Weighted clusters for the transverse-field Ising antiferromagnet on the stacked triangular lattice, J = (1, 1), h = 1.2

Spins 1/2 with Pauli matrices X, Y, Z sit on the infinite stacked triangular lattice (identical layers directly above each other). Its 3D cell has one site (A), and A(1,0,0) is A shifted by (1,0,0) cells. Each cell's four bonds form two symmetry classes:
class 1, J₁ = 1: A–A(1,0,0), A–A(0,1,0), A–A(1,−1,0) (in a layer, making sheets)
class 2, J₂ = 1: A–A(0,0,1) (between layers, making chains)
H = Σ J ZᵢZⱼ − h Σ Xᵢ counts each bond once, with h = 1.2. Bound the ground-state energy per site, e.

Bounds are rounded outwards (lower ones down, upper ones up). Unless stated otherwise, gaps and percentages come from the printed numbers.

Let z₁, z₂ be the means of ⟨ZZ⟩ over each class and x that of ⟨X⟩ over the sites. Then e = 3z₁ + z₂ − 1.2 x. A site's X term anticommutes with its half of its bonds, of norm 4. Their squares add, so e ≥ −√(1.2² + 4²) ≥ −4.1762.

Any state bounds e from above. These repeat a unit along the given cell vectors, perhaps with commuting or disjoint gates on top, so that interval arithmetic can evaluate them on the infinite lattice.
optimized unit | repeated by | e ≤
six unentangled spins | (2,−1,0) (1,1,0) (0,0,2) | −2.2485
six spins with 24 commuting gates exp(−iθSᶻSᶻ), one a bond, in local axes | (2,−1,0) (1,1,0) (0,0,2) | −2.2621
one 6-site cluster | (2,−1,0) (1,1,0) (0,0,2) | −2.2540
one 6-site cluster joined by two 3-site gates | (2,−1,0) (1,1,0) (0,0,2) | −2.2564

For Anderson's cluster bound, spread one cell's total couplings, 3 for z₁, 1 for z₂ and −1.2 for x, over the matching terms in a cluster, to make an operator W. Averaged over its symmetry copies, ⟨W⟩ = e in the ground state, so e ≥ λ for its lowest eigenvalue λ. The weights can be tuned, and other terms added with weights that cancel over equivalent places, since neither changes that average. These are six of 39 clusters tried with tuned weights, each the best trade-off of bound and simplicity in its size range, except III, picked as a weaker contrast:
I, a class-2 bond with three of its 14 neighbours: A, A(0,0,1), A(−1,0,0), A(0,−1,0), A(−1,1,0)
II, A with six of its eight neighbours: A, A(0,−1,0), A(−1,1,0), A(0,1,0), A(1,−1,0), A(0,0,1), A(0,0,−1)
III, a class-2 bond with six of its 14 neighbours: A, A(0,0,1), A(−1,0,0), A(0,−1,0), A(−1,1,0), A(0,1,0), A(1,−1,0), A(1,0,0)
IV, a class-1 triangle with six of its 15 neighbours: A, A(1,0,0), A(0,1,0), A(0,0,1), A(0,0,−1), A(1,0,1), A(1,0,−1), A(0,1,1), A(0,1,−1)
V, A with its eight neighbours and two further sites: A, A(0,0,1), A(0,0,−1), A(0,0,2), A(0,0,−2), A(1,0,0), A(−1,0,0), A(0,1,0), A(0,−1,0), A(1,−1,0), A(−1,1,0)
VI, A with its eight neighbours and four further sites: A, A(0,0,1), A(0,0,−1), A(0,0,2), A(0,0,−2), A(0,0,3), A(0,0,−3), A(1,0,0), A(−1,0,0), A(0,1,0), A(0,−1,0), A(1,−1,0), A(−1,1,0)

The table has certified lower bounds on e, with the number of free weights in brackets. The gap is from a row's best bound to the best trial state's energy, relative to that energy's magnitude, 2.2621.
cluster | sites | bonds by class | equal weights | tuned weights | added pair terms | added three-site terms | gap | seconds
I | 5 | 5+1 | −2.9514 | −2.4142 (5) | −2.3954 (12) | −2.3886 (30) | 5.6% | 0.1
II | 7 | 6+2 | −2.5857 | −2.3588 (3) | −2.3402 (5) | −2.3366 (7) | 3.3% | 0.4
III | 8 | 12+1 | −2.7283 | −2.3785 (3) | −2.3733 (5) | −2.3697 (12) | 4.8% | 0.4
IV | 9 | 9+6 | −2.3528 | −2.3346 (2) | −2.3345 (4) | −2.3345 (19) | 3.2% | 0.5
V | 11 | 12+4 | −2.6833 | −2.3209 (5) | −2.3037 (12) | −2.2954 (33) | 1.5% | 14
VI | 13 | 12+6 | −2.6877 | −2.3180 (7) | −2.2977 (25) | not run | 1.6% | 10
On V, tuned weights close 86% of the gap from −2.6833, added pair terms 4.1% and added three-site terms 2.0%. The 7 sites of II beat the 8 of III by 0.0331.

Number the sites of V from 1 to 11. Each row's terms share its weight evenly.
for | terms | equal weight | mean in a ground state of that W | tuned weight
z₁ | 1–6, 1–7, 1–8, 1–9, 1–10, 1–11 | 1.5 | −0.040 | 2.05
z₁ | 6–8, 6–10, 7–9, 7–11, 8–11, 9–10 | 1.5 | −0.893 | 0.95
z₂ | 1–2, 1–3 | 0.5 | −0.931 | 0.83
z₂ | 2–4, 3–5 | 0.5 | −0.876 | 0.17
x | 1 | −6/55 | 0.244 | −0.63
x | 2, 3 | −12/55 | 0.273 | −0.38
x | 4, 5 | −12/55 | 0.447 | −0.05
x | 6, 7, 8, 9, 10, 11 | −36/55 | 0.299 | −0.14
Equal weights let z₁ be −0.893 on 6–8 but −0.040 on the equivalent 1–6. Tuning gives these two terms the weights 0.16 and 0.34, and both means become −0.322 in a mixture of the tuned W's lowest states. With these rounded weights, interval Cholesky factorization proves W ≥ −2.3210, so e ≥ −2.3210. The table's −2.3209 comes from a separate certificate, with the weights tuned to seven decimals.

That optimum still tells apart operators that the lattice makes equivalent. Added terms equalize the sets (a), (b) and (c) in turn, each the best of up to four tried, using three of the seven further free weights.
set | added terms | mean just before its turn | weight
(a) | Z₁Z₄, Z₁Z₅ | 0.713 | −0.193
(a) | Z₂Z₃ | 0.755 | 0.193
(b) | Y₁Y₆, Y₁Y₈, Y₁Y₁₀, Y₁Y₇, Y₁Y₉, Y₁Y₁₁ | 0.042 | −0.216
(b) | Y₇Y₉, Y₇Y₁₁, Y₆Y₈, Y₉Y₁₀, Y₆Y₁₀, Y₈Y₁₁ | 0.133 | 0.216
(c) | X₁X₆, X₁X₈, X₁X₁₀, X₁X₇, X₁X₉, X₁X₁₁ | 0.210 | 0.162
(c) | X₇X₉, X₇X₁₁, X₆X₈, X₉X₁₀, X₆X₁₀, X₈X₁₁ | 0.109 | −0.162
The eight earlier weights are now 2.044, 0.956, 0.99, 0.01, −0.818, −0.172, −0.063, −0.147. With this rounding, W ≥ −2.3052, so e ≥ −2.3052, a gain of 0.0158. With unrounded weights, the three steps bring 24%, 21% and 55% of the gain. The table's −2.3037 comes from a separate certificate, with all twelve free weights tuned to seven decimals.

The best lower bound is the table's entry for V with added three-site terms, whose certificate isn't printed. So −2.2954 ≤ e ≤ −2.2621, which is 0.0136 to 0.0469 below the unentangled state's −2.2485. Diagonalizing 16 sites with periods (2,0,1) (2,−2,−1) (0,2,−2) gives an uncertified −2.1829, which the upper bound rules out for the infinite lattice.
uncertified mean | optimum of cluster V | best trial state | difference × coefficient in e
z₁ | −0.3200 | −0.3199 | 0.0003
z₂ | −0.7553 | −0.8040 | −0.0487
x | 0.4833 | 0.4154 | 0.0815
The last column adds up to 0.0331, which differs from cluster V's gap of 0.0333 owing to rounding.

Retuning cluster V, without added terms, at other values of h gives these bounds, beside its uncertified means:
h | e ≥ | z₁ | z₂ | x
0.45 | −2.0453 | −0.33 | −0.96 | 0.20
0.7 | −2.1115 | −0.33 | −0.89 | 0.32
0.95 | −2.2056 | −0.33 | −0.82 | 0.42
1.45 | −2.4513 | −0.32 | −0.71 | 0.55
1.7 | −2.5942 | −0.31 | −0.67 | 0.59
2.2 | −2.9141 | −0.28 | −0.57 | 0.68
Used as a trial state at another h, the original ground state has energy e + (−x)(h − 1.2), which can't be below that row's bound. Since e ≤ −2.2621, h = 2.2 gives x ≤ (−2.9141 + 2.2621)/(−1) ≤ 0.652 and h = 0.7 gives x ≥ (−2.1115 + 2.2621)/0.5 ≥ 0.301.